One electron on the bare nuclei of C₃H₇P (SMILES C=C(C)P)

The 11 nuclei of C₃H₇P are fixed by this idealized Z-matrix, in bohr and degrees:
C1
C2 C1 2.55
C3 C2 2.85 C1 123
P4 C2 3.5 C1 118 C3 180
H5 C1 2.05 C2 122 C3 180
H6 C1 2.05 C2 121 C3 0
H7 C3 2.05 C2 111 C1 120
H8 C3 2.05 C2 111 C1 −120
H9 C3 2.05 C2 112 C1 0
H10 P4 2.65 C2 99 C1 −50
H11 P4 2.65 C2 99 C1 −145
One nonrelativistic electron in ℝ³ has H = −½Δ − Σ Zᵢ/rᵢ in atomic units. We enclose the deepest levels of this ion, C₃H₇P³⁹⁺.

Bounds are rounded outwards (lower ones down, upper ones up). Percentages come from the printed numbers.

Near a nucleus Z, the other 10 attract by Φ + U₁ + U₂ + …, where the multipole Uₗ has the angular mean square (Mₗrˡ)²/(2l+1), so M₁ is the field. Its 1s level should be near e = −Z²/2 − Φ. Distances are shown rounded, but all sums use them unrounded.
P4: Φ = 6/5.21 + 6/3.5 + 6/5.48 + 1/5.45 + 1/7.14 + 2×1/5.92 + 1/7.27 + 2×1/2.65 ≈ 5.514, so e ≈ −118.014. The fields, 0.49 from C2, 0.22 from C1, 0.20 from C3, 0.14 from H10 and 6 more, combine to M₁ = 0.944; M₂ = 0.158 and M₃ = 0.063.

Cutting space into disjoint balls and their exterior, with Neumann conditions, lowers every level. For a nucleus alone in a ball of radius d, the slopes of hydrogen's regular s and p solutions at Zd give floors, in units of Z²: P (d = 1) has its first two levels above −0.501×225 and −0.126×225; C (d = 0.7) has no level under −0.522×36; H (d = 0.6) has no level under −2.557. In P4's ball the others attract by at most Σ Z/(distance − 1) ≈ 6/4.21 + 6/2.5 + 6/4.48 + 1/4.45 + 1/6.14 + 2×1/4.92 + 1/6.27 + 2×1/1.65, which rounds up to 7.4. The exterior's potential is harmonic, so it is lowest on some ball's surface. For each ball, here are that attraction, the floors under its first two levels, and the floor under the potential on its surface.
ball | others | first | second | surface
C1 | 10.6 | −29.4 | – | −19.2
C2 | 13.4 | −32.2 | – | −22.0
C3 | 10.4 | −29.2 | – | −19.0
P4 | 7.4 | −120.2 | −35.8 | −22.4
H10 (the worst H) | 12.1 | −14.7 | – | −13.8
So at most one level lies under ρ = −35.8, set by P4's second level, and the ground energy is at least −120.2, against −800 for the united atom. The balls tried give no ρ a full hartree above the 1s levels of C, so those aren't enclosed.

With that count, Temple's lower bound lies about σ²/(−35.8 − e) under the energy of a trial function with variance σ². A plain 1s has σ² ≈ M₁²/Z² + 9M₂²/2Z⁴ + 45M₃²/Z⁶. The factor 1 + Σ Uₗ(1/(lZ²) + r/((l+1)Z)), over l ≤ L, cancels those multipoles and gains about 9M₁²/4Z⁴ + 15M₂²/2Z⁶ + 525M₃²/8Z⁸.
P4: σ² ≈ 0.944²/225 + 0.158²/11250 + 0.063²/253125 ≈ 0.0040, and with every remainder bounded it is at most 0.0040, costing 0.0040/82.2 = 4.9×10⁻⁵. Polarizing gains 4.0×10⁻⁵ + 1.6×10⁻⁸ + 1.0×10⁻¹⁰, and leaves σ² ≤ 2.5×10⁻⁶, 2.9×10⁻⁸, 1.2×10⁻⁸ for L = 1, 2, 3.

Temple's and Ritz's bounds take 0.1 s of interval arithmetic. The table has the level's enclosure without polarization, its widths before rounding as L grows, and the best enclosure.
level | near | L=0 | widths at L=1, 2, 3 | best | width/Φ
1 | P4 | [−118.014276, −118.014226] | 3×10⁻⁸, 3×10⁻¹⁰, 1×10⁻¹⁰ | [−118.014266507, −118.014266506] | 2×10⁻⁸%

To more digits P4's e is in [−118.0142270, −118.0142269], so level 1 lies between 3.95×10⁻⁵ and 3.97×10⁻⁵ below it. The balls' −120.2 was 1.9% too low.